Local energies of the spin-(1, ½) XXZ two-leg ladder

Each cell n ∈ ℤ has spins aₙ and bₙ of lengths 1 and ½ (ħ = 1), and

H = Σₙ [−(aˣₙaˣₙ₊₁ + aʸₙaʸₙ₊₁) − (bˣₙbˣₙ₊₁ + bʸₙbʸₙ₊₁) + 0.5 (aᶻₙaᶻₙ₊₁ + bᶻₙbᶻₙ₊₁) + 1.5 (aˣₙbˣₙ + aʸₙbʸₙ) − 0.75 aᶻₙbᶻₙ].

Bound the ground-state energy per cell, e, by Barta's inequality with Jastrow functions.

Bounds are rounded outwards (lower ones down, upper ones and ⟨H⟩ up). Gaps come from the printed bounds.

Turning every aₙ by π about z leaves no positive off-diagonal element. The ground state is then nonnegative, so for any ψ > 0, e is an average of the local energy Hψ/ψ per cell over configurations, and at least its minimum. For spins of length s and z component m, put ψ = φ Π √binomial(2s, s + m). A step from m to m ± 1 then contributes s ∓ m in place of a square root. A pattern lists the sites in the order a₁, b₁, a₂, … and repeats. In patterns, +, 0 and − are m = 1, 0 and −1.

For φ = 1 the local energy is 0.25 on +↑, −0.5 on +↓, −1.625 on 0↑, −0.875 on +↑+↓, −3.125 on +↑−↑, −3.5 on +↑−↓ and −4.25 on +↓−↑, and a search of all patterns finds nothing lower than −4.25.

For φ = Πₙ u^((aᶻₙ)²), lowering aᶻₙ and raising aᶻₙ₊₁ multiplies φ by u^(−2aᶻₙ + 2aᶻₙ₊₁ + 2); lowering bᶻₙ and raising bᶻₙ₊₁, by 1; lowering aᶻₙ and raising bᶻₙ, by u^(−2aᶻₙ + 1) (with the values before the move).

pattern | local energy | at u = 5/4
+↑ | 0.25 | 0.2500
+↓ | 1 − 1.5u⁻¹ | −0.2000
0↑ | 0.125 − 0.75u − u² | −2.3750
+↑+↓ | −0.125 − 0.75u⁻¹ | −0.7250
+↑−↓ | −1.5 − 2u⁻² | −2.7800
+↓−↑ | −0.75 − 2u⁻² − 1.5u⁻¹ | −3.2300
0↑0↓ | −0.625 − 0.75u − u² | −3.1250

Each piece of the local energy depends on at most three consecutive spins, so a configuration is a path through overlapping words, and the lowest is a cycle. The table shows a few, including the lowest from a search of them all, the pattern +↓−↑, so e ≥ −3.23.

For φ = Πₙ u^((aᶻₙ)²) v^(2 aᶻₙbᶻₙ) w^(2 bᶻₙaᶻₙ₊₁), lowering aᶻₙ and raising aᶻₙ₊₁ multiplies φ by u^(−2aᶻₙ + 2aᶻₙ₊₁ + 2) v^(−2bᶻₙ + 2bᶻₙ₊₁) w^(−2bᶻₙ₋₁ + 2bᶻₙ); lowering bᶻₙ and raising bᶻₙ₊₁, by v^(−2aᶻₙ + 2aᶻₙ₊₁) w^(−2aᶻₙ₊₁ + 2aᶻₙ₊₂); lowering aᶻₙ and raising bᶻₙ, by u^(−2aᶻₙ + 1) v^(2aᶻₙ − 1) w^(−2bᶻₙ₋₁ + 2aᶻₙ₊₁).

pattern | local energy | at u = 21/17, v = 10/9, w = 17/15
+↑ | 0.25 | 0.2500
+↓ | 1 − 1.5u⁻¹vw³ | −0.9640
0↑ | 0.125 − 0.75uv⁻¹w − u² | −2.3460
+↑+↓ | −0.125 − 0.75u⁻¹vw | −0.8896
+↑−↓ | −1 − 2u⁻²v⁻²w² − 0.5v⁻⁴w⁴ | −2.90482
+↓−↑ | −0.25 − 2u⁻²v²w⁻² − 1.5u⁻¹vw⁻³ − 0.5v⁴w⁻⁴ | −2.8985
0↑0↓ | −0.625 − 0.75uv⁻¹w⁻¹ − 0.5(u²v⁻²w² + u²v²w⁻²) | −2.8879

With words of five spins, the search finds no cycle below the pattern +↑−↓, so e ≥ −2.9049.

A matrix-product state of bond dimension 32 gives e ≤ −2.240. Each row below optimizes one factor for every product of z components of its type and of even degree. Distances count places in the order above. The factors printed above were simplified, so a row of the same type can do better. A gap is the distance to −2.240 as a fraction of |e| ≈ 2.240.

products | factors | e ≥ | gap | some lowest patterns | ⟨H⟩ in ψ | time
one site | 1 | −3.181 | 42% | +↓−↑, 0↑0↓ | −1.925 | 0.01 s
pairs, distance ≤ 1 | 3 | −2.893 | 29% | +↑−↓, +↓−↑, 0↑0↓ | −1.815 | 0.01 s
pairs, distance ≤ 2 | 5 | −2.445 | 9.2% | +↑−↓, 0↑0↓, +↓0↓0↑−↑ | −2.135 | 0.03 s
pairs, distance ≤ 3 | 7 | −2.383 | 6.4% | +↑−↓, +↓−↑, +↑0↓−↓ | −2.161 | 0.09 s
pairs, distance ≤ 4 | 9 | −2.362 | 5.4% | +↑−↓, +↓−↑, +↑+↑−↓−↓ | −2.181 | 0.5 s
degree ≤ 4, distance ≤ 2 | 9 | −2.418 | 7.9% | +↑−↓, 0↑0↓, +↑0↓−↑ | −2.149 | 0.07 s
degree ≤ 4, distance ≤ 3 | 19 | −2.373 | 5.9% | +↓−↑, 0↑0↓, +↑0↓−↑ | −2.160 | 0.4 s

So local energies and that state give −2.362 ≤ e ≤ −2.240. The lower bound comes from the optimized factors of the row “pairs, distance ≤ 4”, by a separate certificate that is not printed. For comparison, locally translation-invariant density matrices on seven spins give e ≥ −2.305 (2 s), a gap of 0.065, which is 1.9 times narrower than the 0.122 of local energies. Altogether, with those density matrices, −2.305 ≤ e ≤ −2.240.